Barta and Temple with polynomials for a Coulomb-plus-quadratic potential in a ball

(a) A particle in the unit ball, with ψ = 0 on the boundary, has H = −∇² + V with V = 4r² − 1/r (ħ²/2m = 1). E₀ is its lowest energy with angular momentum ℓ = 1. Enclose E₀.
(b) As in (a), with V = 8r² − 1/r.

Bounds are rounded outwards (lower ones down, upper ones up), the second level without V is rounded down, and energy variances are rounded up. Gaps and percentages come from the rounded numbers as printed.

(a) Writing ψ = rYf(r), with Y a spherical harmonic, makes f a radial function in 5 dimensions, with ∇²f = f″ + 4f′/r and weight r⁴.

If f > 0 inside, Barta's inequality gives E₀ ≥ inf U, where U = Hf/f.

For f = (1 − r)(1 − 2r/3) = 1 − 5r/3 + 2r²/3, Hf = 17/(3r) − 5 − 2r/3 + 4r² − 20r³/3 + 8r⁴/3, and
  r(3 − 2r)(U − 109/6) = 17 − 105r/2 + 109r²/3 + 12r³ − 8r⁴ = (r − 5/8)²[(1 − r)(6 + 8r) + 815/24] + 2(r − 5/6)² + 11/4608 ≥ 0
so E₀ ≥ 109/6 > 18.166.

Without V the second level of this sector is j² > 59, with j the second zero of the Bessel function of order 3/2. As for hydrogen, −(1/25)∇² − 1/r ≥ −(1/4)²/(1/25) = −25/16, which leaves 24/25 of the kinetic energy. As
  V + 1/r = 4r² ≥ 0
H's second level is E₁ ≥ 1416/25 − 25/16 > 55 = ρ. If E₁ ≥ ρ, then (H − E₀)(H − ρ) ≥ 0, so a state of mean energy η < ρ and variance σ² gives Temple's bounds η − σ²/(ρ − η) ≤ E₀ ≤ η.

For f = 1 − r − r²/2 + r³/2, (H − 20)f = 3/r − 14 + 23r/2 + 27r²/2 − 14r³ − 2r⁴ + 2r⁵. Averaging over the normalized measure, ⟨rⁿ⟩ = 5/(n + 5). Then
  ‖f‖² = ⟨1 − 2r + 2r³ − 3r⁴/4 − r⁵/2 + r⁶/4⟩ = 1 − 5/3 + 5/4 − 5/12 − 1/4 + 5/44 = 1/33
  (f, (H − 20)f) = ⟨3/r − 17 + 24r + 21r²/2 − 161r³/4 + 11r⁴ + 71r⁵/4 − 8r⁶ − 2r⁷ + r⁸⟩ = 15/4 − 17 + 20 + 15/2 − 805/32 + 55/9 + 71/8 − 40/11 − 5/6 + 5/13 = −215/41184
  ‖(H − 20)f‖² = ⟨9/r² − 84/r + 265 − 241r − 1319r²/4 + 1381r³/2 − 287r⁴/4 − 480r⁵ + 188r⁶ + 110r⁷ − 52r⁸ − 8r⁹ + 4r¹⁰⟩ = 15 − 105 + 265 − 1205/6 − 6595/28 + 6905/16 − 1435/36 − 240 + 940/11 + 275/6 − 20 − 20/7 + 4/3 = 1069/11088
so η = 20 + (−215/41184)/(1/33) = 24745/1248 and σ² = (1069/11088)/(1/33) − (215/1248)² < 3.16. Thus E₀ ≥ 24745/1248 − 3.16/(55 − 24745/1248) > 19.737.

So 19.737 ≤ E₀ ≤ 19.828, a gap of 0.45% of the kinetic energy (20.2). Numerically (uncertified) E₀ ≈ 19.7927. On the same scale the lower bounds 18.166 and 19.737 miss it by 8.1% and 0.28%, and the upper by 0.17%.

(b) For f = (1 − r)(1 − 2r/3) = 1 − 5r/3 + 2r²/3, Hf = 17/(3r) − 5 − 2r/3 + 8r² − 40r³/3 + 16r⁴/3, and
  r(3 − 2r)(U − 98/5) = 17 − 284r/5 + 196r²/5 + 24r³ − 16r⁴ = (r − 1/2)²[(1 − r)(8 + 16r) + 71/10] + (361/10)(r − 23/38)² ≥ 0
so E₀ ≥ 98/5 = 19.6.

As for hydrogen, −(1/25)∇² − 1/r ≥ −(1/4)²/(1/25) = −25/16, which leaves 24/25 of the kinetic energy. As
  V + 1/r = 8r² ≥ 0
H's second level is E₁ ≥ 1416/25 − 25/16 > 55 = ρ.

For f = 1 − r − r²/2 + r³/2, (H − 21)f = 3/r − 15 + 25r/2 + 18r² − 37r³/2 − 4r⁴ + 4r⁵. Averaging over the normalized measure, ⟨rⁿ⟩ = 5/(n + 5). Then
  ‖f‖² = ⟨1 − 2r + 2r³ − 3r⁴/4 − r⁵/2 + r⁶/4⟩ = 1 − 5/3 + 5/4 − 5/12 − 1/4 + 5/44 = 1/33
  (f, (H − 21)f) = ⟨3/r − 18 + 26r + 29r²/2 − 201r³/4 + 47r⁴/4 + 105r⁵/4 − 45r⁶/4 − 4r⁷ + 2r⁸⟩ = 15/4 − 18 + 65/3 + 145/14 − 1005/32 + 235/36 + 105/8 − 225/44 − 5/3 + 10/13 = 2671/288288
  ‖(H − 21)f‖² = ⟨9/r² − 90/r + 300 − 267r − 1979r²/4 + 981r³ + 11r⁴/2 − 886r⁵ + 1193r⁶/4 + 292r⁷ − 132r⁸ − 32r⁹ + 16r¹⁰⟩ = 15 − 225/2 + 300 − 445/2 − 9895/28 + 4905/8 + 55/18 − 443 + 5965/44 + 365/3 − 660/13 − 80/7 + 16/3 = 11393/72072
so η = 21 + (2671/288288)/(1/33) = 186127/8736 and σ² = (11393/72072)/(1/33) − (2671/8736)² < 5.13. Thus E₀ ≥ 186127/8736 − 5.13/(55 − 186127/8736) > 21.153.

So 21.153 ≤ E₀ ≤ 21.306, a gap of 0.75% of the kinetic energy (20.3). Numerically (uncertified) E₀ ≈ 21.2295. On the same scale the lower bounds 19.600 and 21.153 miss it by 8.0% and 0.38%, and the upper by 0.38%.